A gap by homotopy, when a simple bound is too crude: the π electrons of the cation C=C[NH+]=C with its H5–C1–C2–N dihedral at 180°

The cation C₃H₆N⁺ (SMILES C=C[NH+]=C, with its heavy atoms numbered from the left), with its H5–C1–C2–N dihedral at 180°. Bond lengths in Å: C1–C2 1.33; N–C4 1.28. We keep 4 electrons in 4 localized RHF/6-31G* orbitals, and freeze the other 26. Filled in the mean field: 1 = π(N–C4), 2 = π(C1–C2). Empty: 3 = π*(N–C4), 4 = π*(C1–C2).
H = Σ h_pq E_pq + ½ Σ (pq|rs) (E_pq E_rs − δ_qr E_ps), where E_pq = a†_p↑ a_q↑ + a†_p↓ a_q↓. It is defined by these rounded integrals, in millihartree, with h_pq = h_qp and (pq|rs) = (qp|rs) = (rs|pq). Any others are small, and are set to zero.
h11 = −1812, h22 = −1530, h33 = −1320, h44 = −1207, h12 = −97, h13 = −162, h14 = −8, h23 = −7, h24 = 112
(11|11) = 541, (11|22) = 254, (11|33) = 480, (11|44) = 250, (22|22) = 447, (22|33) = 228, (22|44) = 457, (33|33) = 519, (33|44) = 221, (44|44) = 499
(12|12) = 9, (13|13) = 133, (14|14) = 12, (23|23) = 20, (24|24) = 131, (34|34) = 10
(11|12) = 3, (11|13) = 82, (11|14) = 42, (11|23) = 37, (11|24) = −50, (11|34) = 31, (22|12) = 20, (22|13) = 37, (22|14) = −26, (22|23) = −45, (22|24) = −16, (22|34) = 3, (33|12) = −14, (33|13) = −16, (33|14) = 36, (33|23) = 54, (33|24) = −39, (33|34) = 15, (44|12) = 19, (44|13) = 43, (44|14) = −29, (44|23) = −50, (44|24) = 10, (44|34) = −2
(12|13) = 22, (12|14) = −4, (12|23) = −6, (12|24) = −17, (12|34) = 5, (13|14) = 11, (13|23) = −18, (13|24) = −6, (13|34) = 21, (14|23) = 10, (14|24) = 1, (14|34) = 4, (23|24) = −7, (23|34) = 1, (24|34) = −29

The aim is a proved window on the lowest singlet level, starting from an operator below H whose levels can be written down. The exact low levels and their states were computed first, by diagonalization. No proof relies on them, but they were used to pose the problem, and help to choose where to start, which bounds to try or keep and when to stop. A ket such as |2ud0⟩ is the normalized, spin-adapted configuration with those occupations n1, n2, …, where u and d are single electrons that raise and lower the running spin by ½ (Condon–Shortley phases, creators in orbital order). Numbers are shown rounded, so 0.00 need not be exactly zero, and bounds are rounded outwards. Any number whose inputs aren't all shown comes from unrounded values, and a list of the lowest or largest may stop within a tie.

Setting up
E₁ ≤ E₂ ≤ … are the levels of H on the 20 singlet configurations of 4 electrons.
Measure energies from ⟨2200|H|2200⟩ = 2h11 + 2h22 + (11|11) + (22|22) + 4(11|22) − 2(12|12) = −2·1812 − 2·1530 + 541 + 447 + 4·254 − 2·9 = −4698. The mean field of |2200⟩, F_pq = h_pq + Σ_r n_r [(pq|rr) − ½(pr|rq)], has F11 = −772, F22 = −584, F33 = −57, F44 = 64, F12 = −74 and F34 = 64, with the rest at most 1 in size.
The lowest diagonal energies:
  |2200⟩ at 0
  ⟨2ud0|H|2ud0⟩ = F33 − F22 − (22|33) + 2(23|23) = −57 + 584 − 228 + 2·20 = 339 (π(C1–C2) → π*(N–C4))
  ⟨2u0d|H|2u0d⟩ = F44 − F22 − (22|44) + 2(24|24) = 64 + 584 − 457 + 2·131 = 453 (π(C1–C2) → π*(C1–C2))
  ⟨u2d0|H|u2d0⟩ = F33 − F11 − (11|33) + 2(13|13) = −57 + 772 − 480 + 2·133 = 501 (π(N–C4) → π*(N–C4))
  |udud⟩ at 590, |u20d⟩ at 610

A trial state for E₁
Let ψ be the normalized lowest state in a trial space of selected configurations, with the mean μ (an upper bound), the residual r = (H − μ)ψ and the variance σ² = |r|². Select |2200⟩. Then μ = 0.0 and σ² = 37200. Adding a configuration f, with residual r and Δ = H_ff − μ, should lower μ by the second-order gain √(Δ²/4 + r²) − Δ/2 ≈ r²/Δ. Each addition cancels its share of σ², but brings new residuals.
Candidates to add:
  |2002⟩ (π(C1–C2)² → π*(C1–C2)²): r = 131, Δ = 676, gain 24, share 46%
  |ud20⟩: r = 25.5, Δ = 761, gain 0.85, share 2%
  |uudd⟩: r = 27.71, Δ = 848, gain 0.905, share 2%
  |0220⟩ (π(N–C4)² → π*(N–C4)²): r = 133, Δ = 836, gain 21, share 48%
Add |2002⟩ and |0220⟩, the best two of these for μ. Then μ = −43.9 and σ² = 6310. If the first level is E and the second is at least β > μ, then ⟨(H − E)(H − β)⟩ ≥ 0 gives Temple's bound E ≥ μ − σ²/(β − μ), whose last term is the loss.

Dropping every square
For any occupations ν, put ρ_pp = n_p − ν_p and, for p < q, ρ_pq = E_pq + E_qp. With a and b running over these pairs, H = c + Σ u_a ρ_a + W, where W = ½ Σ (a|b) ρ_a ρ_b and u_pq = h_pq + Σ_r [ν_r (pq|rr) − ½(pr|rq)]. Any part of W with a positive definite matrix is a sum of squares and can be dropped, as in Onsager's argument.
Take ν from |2200⟩, so that u_pq = F_pq + ½ Σ_r (ν_r − 1)(pr|rq):
  u11 = −772 + ½(541 + 9 − 133 − 12) = −569.5
  u22 = −584 + ½(9 + 447 − 20 − 131) = −431.5
  u33 = −57 + ½(133 + 20 − 519 − 10) = −245
  u44 = 64 + ½(12 + 131 − 10 − 499) = −119
  u13 = 0 + ½(82 − 6 + 16 − 4) = 44
  u23 = 0 + ½(22 − 45 − 54 + 29) = −24
  u12 = −54, u14 = 15.5, u24 = −15.5, u34 = 59.5
There W has the mean ½ Σ (pq|pq)⟨ρ_pq²⟩ = 133 + 12 + 20 + 131 = 296, so c = −296. The rounded matrix (a|b) is positive definite, by an exact check, once 1 is added to each (pq|pq) with p < q. As ρ_pq² ≤ 4, this shows that W ≥ −½·1·4·6 = −12. That leaves the one-electron operator 1694 + Σ u_pq E_pq. Rotating the orbitals to diagonalize u turns its diagonal into −591.5, −420.6, −261.7 and −91.2. The lowest fillings in this sector:
  2200, one singlet: 1694 − 2·591.5 − 2·420.6 = −330.2
  2110, one singlet: −330.21 + 420.59 − 261.74 = −171.4
  2020, one singlet: −330.2 + 2·420.6 − 2·261.74 = −12.5
  2101, one singlet: −330.2 + 420.6 − 91.2 = −0.8
  1210, one singlet: −330.2 + 591.5 − 261.7 = −0.4
  2011, one singlet: −330.2 + 2·420.6 − 261.7 − 91.2 = 158.1
  1120, one singlet: −330.2 + 591.5 + 420.6 − 2·261.74 = 158.4
So E₁ ≥ −331, E₂ ≥ −172, E₅ ≥ −1 and E₆ ≥ 158. With β = −172, which isn't above μ, there's no bound yet.

Putting the squares back gradually
Call that one-electron operator B. As V = H − B ≥ 0, every level of H(s) = B + sV rises with s. So start from a level of B that is high enough, and raise s, so that the level below rises towards it. A lower bound on that level there holds for all larger s, which leaves one level fewer to follow (Goerisch's and Plum's homotopy).
The eigenvalues θ₁ ≤ θ₂ ≤ … of H in a trial space of selected configurations (Ritz values) bound the levels from above. Their unit vectors φ_k, with the largest coefficient positive, have residuals r_k = (H − θ_k)φ_k outside that space. Lehmann's bound is Temple's for m states at once. If level m + 1 is at least β > θ_m, then levels 1 to m are at least the eigenvalues, in order, of the matrix L_kl = θ_k δ_kl − r_k·r_l/√((β − θ_k)(β − θ_l)). For every s, select the 19 configurations with at most three electrons moved from |2200⟩. Each bound is L's top eigenvalue. At each stage, scan all the remaining s up to 1, in steps of 0.02, and take the one with the highest bound plus 15s, which favours long steps. The rows show that s, up to two others near it and the one nearest the estimate. The homotopy was run from each of B's levels 3 to 8, in each of two trial spaces. The run below was picked, among those of at most four stages that raise s at least twice, for a wide gap at a low cost.
At s = 0, θ₅ = −0.4 belongs to 0.83|u2d0⟩ − 0.37|u20d⟩ + …, in which ⟨V⟩ = 549. So it should reach β = 158 near s = 158/549 = 0.29. From the scan:
  s = 0.22: θ₅ = 138.8, L55 = 138.8 − 97.1/19.2 = 133.7, level 5 ≥ 133
  s = 0.24: θ₅ = 150.5, L55 = 150.48 − 132/7.52 = 132.9, the other entries lift the top eigenvalue to 134.0, level 5 ≥ 134
  s = 0.28: θ₅ = 173.2, too far
Take s = 0.24, so E₅ ≥ 134.
At s = 0.24, θ₄ = 122 belongs to 0.79|u2d0⟩ − 0.51|2u0d⟩ + …, in which ⟨V⟩ = 487. So it should reach β = 134 near s = 0.24 + 12/487 = 0.26. From the scan:
  s = 0.24: θ₄ = 122.2, L44 = 122.2 − 24.8/11.8 = 120.1, level 4 ≥ 120
  s = 0.26: θ₄ = 131.9, L44 = 131.9 − 20.7/2.10 = 122.0, level 4 ≥ 122
  s = 0.28: θ₄ = 141.5, too far
Take s = 0.26, so E₄ ≥ 122.
At s = 0.26, θ₃ = 97 belongs to 0.63|2u0d⟩ − 0.37|u20d⟩ + …, in which ⟨V⟩ = 365. So it should reach β = 122 near s = 0.26 + 25/365 = 0.33. From the scan:
  s = 0.26: θ₃ = 96.8, L33 = 96.8 − 28.9/25.2 = 95.7, level 3 ≥ 95
  s = 0.3: θ₃ = 111.3, L33 = 111.29 − 39.0/10.7 = 107.65, level 3 ≥ 107
  s = 0.32: θ₃ = 118.4, L33 = 118.427 − 44.54/3.573 = 105.96, level 3 ≥ 105
Take s = 0.3, so E₃ ≥ 107.
At s = 0.3, θ₂ = −24 belongs to 0.88|2ud0⟩ − 0.36|2u0d⟩ + …, in which ⟨V⟩ = 447. So it should reach β = 107 near s = 0.3 + 131/447 = 0.59. From the scan:
  s = 0.58: θ₂ = 92.2, L22 = 92.2 − 0.905/14.8 = 92.1, level 2 ≥ 92
  s = 0.6: θ₂ = 99.7, L22 = 99.73 − 0.626/7.27 = 99.6, level 2 ≥ 99
  s = 0.62: θ₂ = 107.2, too far
Take s = 0.6, so E₂ ≥ 99.

Closing the window on E₁
With β = 99, E₁ ≥ −43.9 − 6310/143 = −89. From here, aim for a window of at most 5 on E₁.

Improving the trial state for E₁
The largest |r| are 43 on |ud20⟩, 43 on |0022⟩ and 24 on |uudd⟩. Totals above each cut:
  above 30: two configurations, gain 3.4, share 58%
  above 20: five configurations, gain 5.5, share 81%
  above 10: 10 configurations, gain 6.5, share 94%
  above 5: 15 configurations, gain 6.9, share 99.8%
This step's goal is to bring the window on E₁ below 4.6. Of the cuts on |r| that were tried (30, 20 and 10), take the highest that meets the goal. Add all above 20, and then any whose new residuals are above it, which takes the trial space from three to 10 configurations. Then μ = −51.6 and σ² = 609. So E₁ ≥ −51.6 − 609/151 = −55.7.

Result
So E₁ lies in [−55.7, −51.6], a window of 4.1. Diagonalization gives E₁ = −52.17 and E₂ = 230 (computed).

A second case: the π electrons of the cation C=C[NH+]=C

The cation C₃H₆N⁺ (SMILES C=C[NH+]=C, with its heavy atoms numbered from the left). Bond lengths in Å: C1–C2 1.33; N–C4 1.28. We keep 4 electrons in 4 delocalized RHF/cc-pVDZ orbitals, named by their main parts, and freeze the other 26. Filled in the mean field: 1 = p(C2) + p(N) + p(C4), 2 = p(C1) + p(C2) − p(C4). Empty: 3 = p(C1) − p(N) + p(C4), 4 = p(C1) − p(C2) + p(N) − p(C4).
Now H has these integrals:
h11 = −1840, h22 = −1497, h33 = −1299, h44 = −1222, h12 = 11, h13 = 154, h14 = −36, h23 = 1, h24 = 118, h34 = 41
(11|11) = 495, (11|22) = 303, (11|33) = 396, (11|44) = 332, (22|22) = 389, (22|33) = 286, (22|44) = 399, (33|33) = 428, (33|44) = 301, (44|44) = 433
(12|12) = 59, (13|13) = 89, (14|14) = 46, (23|23) = 59, (24|24) = 100, (34|34) = 90
(11|12) = −61, (11|13) = −81, (11|14) = 49, (11|23) = −19, (11|24) = −61, (11|34) = −80, (22|12) = 50, (22|13) = −22, (22|14) = −10, (22|23) = 35, (22|24) = −19, (22|34) = 56, (33|12) = −59, (33|13) = 17, (33|14) = 13, (33|23) = −45, (33|24) = 1, (33|34) = −74, (44|12) = 49, (44|13) = −41, (44|14) = −5, (44|23) = 38, (44|24) = −31, (44|34) = 58
(12|13) = −3, (12|14) = −24, (12|23) = 29, (12|24) = −7, (12|34) = 64, (13|14) = −38, (13|23) = −32, (13|24) = 42, (14|23) = 26, (14|24) = 21, (14|34) = −14, (23|24) = 31, (23|34) = 53, (24|34) = 25

The aim is a proved window on the lowest singlet level, starting from an operator below H whose levels can be written down. Again the exact levels and states were used to pose the problem, and help to choose where to start, which bounds to try or keep and when to stop.

Setting up
E₁ ≤ E₂ ≤ … are the levels of H on the 20 singlet configurations of 4 electrons.
Measure energies from ⟨2200|H|2200⟩ = 2h11 + 2h22 + (11|11) + (22|22) + 4(11|22) − 2(12|12) = −2·1840 − 2·1497 + 495 + 389 + 4·303 − 2·59 = −4696. The mean field of |2200⟩ has F11 = −798, F22 = −561, F33 = −83 and F44 = 94, with the rest at most 1 in size.
The lowest diagonal energies:
  |2200⟩ at 0
  ⟨2ud0|H|2ud0⟩ = F33 − F22 − (22|33) + 2(23|23) = −83 + 561 − 286 + 2·59 = 310
  ⟨2u0d|H|2u0d⟩ = F44 − F22 − (22|44) + 2(24|24) = 94 + 561 − 399 + 2·100 = 456
  ⟨u2d0|H|u2d0⟩ = F33 − F11 − (11|33) + 2(13|13) = −83 + 798 − 396 + 2·89 = 497
  |u20d⟩ at 652

A trial state for E₁
Select |2200⟩. Then μ = 0.0 and σ² = 36700.
Candidates to add:
  |2020⟩: r = 59, Δ = 747, gain 4.6, share 9%
  |20ud⟩: r = 44, Δ = 702, gain 2.7, share 5%
  |2002⟩: r = 100, Δ = 736, gain 13, share 27%
  |ud20⟩: r = 45.3, Δ = 767, gain 2.7, share 6%
  |udud⟩: r = −68, Δ = 857, gain 5.4, share 13%
  |0220⟩: r = 89, Δ = 947, gain 8.3, share 22%
  |02ud⟩: r = −54, Δ = 1172, gain 2.5, share 8%
  |0202⟩: r = 46, Δ = 1476, gain 1.4, share 6%
Add all but |02ud⟩ and |0202⟩, the best six of these for μ. Then μ = −40.6 and σ² = 9170. Choosing by share gives μ = −37.0, σ² = 9120.

Dropping every square
Take ν from |2200⟩, so that u_pq = F_pq + ½ Σ_r (ν_r − 1)(pr|rq):
  u11 = −798 + ½(495 + 59 − 89 − 46) = −588.5
  u22 = −561 + ½(59 + 389 − 59 − 100) = −416.5
  u33 = −83 + ½(89 + 59 − 428 − 90) = −268
  u44 = 94 + ½(46 + 100 − 90 − 433) = −94.5
  u13 = 0 + ½(−81 + 29 − 17 + 14) = −27.5
  u14 = 0 + ½(49 − 7 + 5) = 23.5
  u23 = 1 + ½(−3 + 35 + 45 − 25) = 27
  u24 = 1 + ½(−24 − 19 − 53 + 31) = −31.5
  u34 = 4.5
There W has the mean ½ Σ (pq|pq)⟨ρ_pq²⟩ = 89 + 46 + 59 + 100 = 294, so c = −294. The matrix (a|b) is positive definite, by an exact check, so W ≥ 0. That leaves the one-electron operator 1716 + Σ u_pq E_pq. Rotating the orbitals to diagonalize u turns its diagonal into −592.1, −424.0, −261.1 and −90.3. The lowest fillings in this sector:
  2200, one singlet: 1716 − 2·592.1 − 2·424.0 = −316.2
  2110, one singlet: −316.2 + 424.04 − 261.05 = −153.2
  2020, one singlet: −316.2 + 2·424.04 − 2·261.05 = 9.8
  1210, one singlet: −316.2 + 592.1 − 261.1 = 14.8
  2101, one singlet: −316.2 + 424.0 − 90.3 = 17.5
  1120, one singlet: −316.2 + 592.1 + 424.0 − 2·261.05 = 177.8
  2011, one singlet: −316.2 + 2·424.04 − 261.1 − 90.3 = 180.5
So E₁ ≥ −317, E₂ ≥ −154, E₅ ≥ 17 and E₆ ≥ 177. With β = −154, which isn't above μ, there's no bound yet.

Putting the squares back gradually
For every s, select the 19 configurations with at most three electrons moved from |2200⟩. The homotopy was run from each of B's levels 3 to 8, in each of two trial spaces. The run below was picked, among those of at most four stages that raise s at least twice, for a wide gap at a low cost.
At s = 0, θ₅ = 17 belongs to 0.96|2u0d⟩ − 0.17|20ud⟩ + …, in which ⟨V⟩ = 439. So it should reach β = 177 near s = 160/439 = 0.36. From the scan:
  s = 0.16: θ₅ = 120.1, L55 = 120.11 − 31.4/56.9 = 119.6, level 5 ≥ 119
  s = 0.24: θ₅ = 167.6, L55 = 167.56 − 136/9.44 = 153.2, level 5 ≥ 153
  s = 0.28: θ₅ = 189.7, too far
  s = 0.36: θ₅ = 231.3, too far
Take s = 0.24, so E₅ ≥ 153.
At s = 0.24, θ₄ = 135 belongs to 0.85|u2d0⟩ + 0.46|2u0d⟩ + …, in which ⟨V⟩ = 472. So it should reach β = 153 near s = 0.24 + 18/472 = 0.28. From the scan:
  s = 0.24: θ₄ = 135.1, L44 = 135.1 − 17.8/17.9 = 134.1, level 4 ≥ 134
  s = 0.26: θ₄ = 144.4, L44 = 144.44 − 14.2/8.56 = 142.8, level 4 ≥ 142
  s = 0.28: θ₄ = 153.7, too far
Take s = 0.26, so E₄ ≥ 142.
At s = 0.26, θ₃ = 112 belongs to 0.77|2u0d⟩ − 0.44|2020⟩ + …, in which ⟨V⟩ = 349. So it should reach β = 142 near s = 0.26 + 30/349 = 0.35. From the scan:
  s = 0.26: θ₃ = 111.7, L33 = 111.7 − 28.2/30.3 = 110.8, level 3 ≥ 110
  s = 0.28: θ₃ = 118.7, L33 = 118.7 − 33.1/23.3 = 117.3, level 3 ≥ 117
  s = 0.32: θ₃ = 132.4, L33 = 132.39 − 43.7/9.61 = 127.8, level 3 ≥ 127
  s = 0.34: θ₃ = 139.2, L33 = 139.15 − 49.5/2.85 = 121.8, level 3 ≥ 121
Take s = 0.32, so E₃ ≥ 127.
At s = 0.32, θ₂ = −1 belongs to 0.99|2ud0⟩ + 0.12|2200⟩ + …, in which ⟨V⟩ = 430. So it should reach β = 127 near s = 0.32 + 128/430 = 0.62. From the scan:
  s = 0.62: θ₂ = 117.6, L22 = 117.63 − 0.907/9.37 = 117.5, level 2 ≥ 117
  s = 0.64: θ₂ = 124.8, L22 = 124.8 − 0.589/2.20 = 124.5, level 2 ≥ 124
  s = 0.68: θ₂ = 138.9, too far
Take s = 0.64, so E₂ ≥ 124.

Closing the window on E₁
With β = 124, E₁ ≥ −40.6 − 9170/165 = −97. From here, aim for a window of at most 10 on E₁.

Improving the trial state for E₁
The largest |r| are 62 on |02ud⟩, 39 on |0202⟩ and 38 on |0022⟩. Totals above each cut:
  above 50: one configuration, gain 3.2, share 42%
  above 30: four configurations, gain 6.3, share 89%
  above 10: seven configurations, gain 7.6, share 99%
  above 5: nine configurations, gain 7.7, share 99.7%
This step's goal is to bring the window on E₁ below 9.2. Of the cuts on |r| that were tried (50, 30 and 10), take the highest that meets the goal. Add all above 30, and then any whose new residuals are above it, which takes the trial space from seven to 12 configurations. Then μ = −49.71 and σ² = 665. So E₁ ≥ −49.7097 − 665/174 = −53.54.

Result
So E₁ lies in [−53.54, −49.7], a window of 3.84. Diagonalization gives E₁ = −50.892 and E₂ = 237 (computed).